Stability against breakup of charges (−2, −1, +4, −1) of masses (10, 3, 2, 1)

Four point charges move in continuous three-dimensional space, with H = Σ pᵢ²/2mᵢ + Σᵢ<ⱼ qᵢqⱼ/rᵢⱼ and ħ = 1. Particles 1 to 4 have charges −2, −1, +4, −1 and masses 10, 3, 2, 1. E is the bottom of the spectrum, at zero total momentum. Labels such as 13 name groups of particles. Is there a bound state, and by how much?

All bounds are rounded outwards (lower ones down, upper ones up). Percentages come from the printed numbers and, except the first trial function's, are rounded down.

By the HVZ theorem the continuum starts at the lowest breakup into two fragments. A trial energy proves binding only against lower bounds on those. A fragment with no attraction counts as 0, and a pair with attraction −g/r and ν = 1/mᵢ + 1/mⱼ has −g²/(2ν). Triples are bounded below by a verified local energy (Barta) or by their pairs. Upper bounds come from Gaussians or from their own breakups. Rounded outwards:
13: g = 8, ν = 0.6, energy [−53.334, −53.333]
23: g = 4, ν = 5/6, energy −9.6
34: g = 4, ν = 1.5, energy [−5.334, −5.333]
123: [−57.758, −57.631], at least 8.0% below its pair 13
134: [−55.241, −55.130], at least 3.3% below its pair 13
234: [−13.314, −13.289], at least 38% below its pair 23

The breakups are:
fragments | their charges | energy
123 + 4 | +1, −1 | [−57.758, −57.631]
134 + 2 | +1, −1 | [−55.241, −55.130]
13 + 24 | +2, −2 | [−53.334, −53.333]
234 + 1 | +2, −2 | [−13.314, −13.289]
14 + 23 | −3, +3 | −9.6
12 + 34 | −3, +3 | [−5.334, −5.333]
124 + 3 | −4, +4 | 0
The lowest is 123 + 4. If the lowest breakup has oppositely charged fragments, their 1/r tail binds them. Here every breakup is of that type. So the system is bound whatever a trial function gives.

A first trial function is exp(−Σ aᵢⱼrᵢⱼ²), with a₁₃ = 50, a₂₃ = 1.8, a₃₄ = 0.16 and the rest zero. Its kinetic energy is (3/2)Σaν ≈ (3/2)(50 × 0.6 + 1.8 × 5/6 + 0.16 × 1.5) ≈ 47.6. Each ⟨1/r⟩ is √(8/(πΩ)), where Ω is the pair's resistance in a network of conductances aᵢⱼ: Ω₁₂ = 0.5756, Ω₁₃ = 0.02000, Ω₁₄ = 6.270, Ω₂₃ = 0.5556, Ω₂₄ = 6.806, Ω₃₄ = 6.250. The potential energy is 2 × 2.103 − 8 × 11.28 + 2 × 0.6373 − 4 × 2.141 + 0.6117 − 4 × 0.6383 ≈ −95.3. The total, about −47.7, is 17% short of −57.758.

Sums of such Gaussians, with every aᵢⱼ locally optimized as a random search adds terms, under a growing cap on their widths, give in ball arithmetic the upper bounds U. Margins are relative, and rounded down.
Gaussians | U | margin below −57.758 | below −57.631 (no proof) | seconds
1 | −49.3 | −14.7% | −14.5% | 0.02
3 | −57.0 | −1.32% | −1.10% | 0.05
8 | −57.8 | 0.0727% | 0.293% | 0.2
20 | −58.099 | 0.590% | 0.812% | 0.6
60 | −58.159 | 0.694% | 0.916% | 2.2
200 | −58.165 | 0.704% | 0.926% | 8.9

U first passes −57.758 with eight Gaussians. The system is bound, by at least 0.407. A separate splitting of H into triples gives E ≥ −58.45, so the binding energy is at most 0.819.

In the last trial state (⟨1/r⟩ is rounded so as to raise the energy, and ⟨r⟩ is uncertified):
pairs | qᵢqⱼ | ⟨1/r⟩ | ⟨r⟩ | ⟨r⟩ of the pair alone
12 | +2 | 3.8461 | 0.366 | –
13 | −8 | 13.360 | 0.112 | 0.113
14 | +2 | 1.0829 | 1.42 | –
23 | −4 | 3.9821 | 0.370 | 0.313
24 | +1 | 0.97303 | 1.48 | –
34 | −4 | 1.0878 | 1.42 | 0.563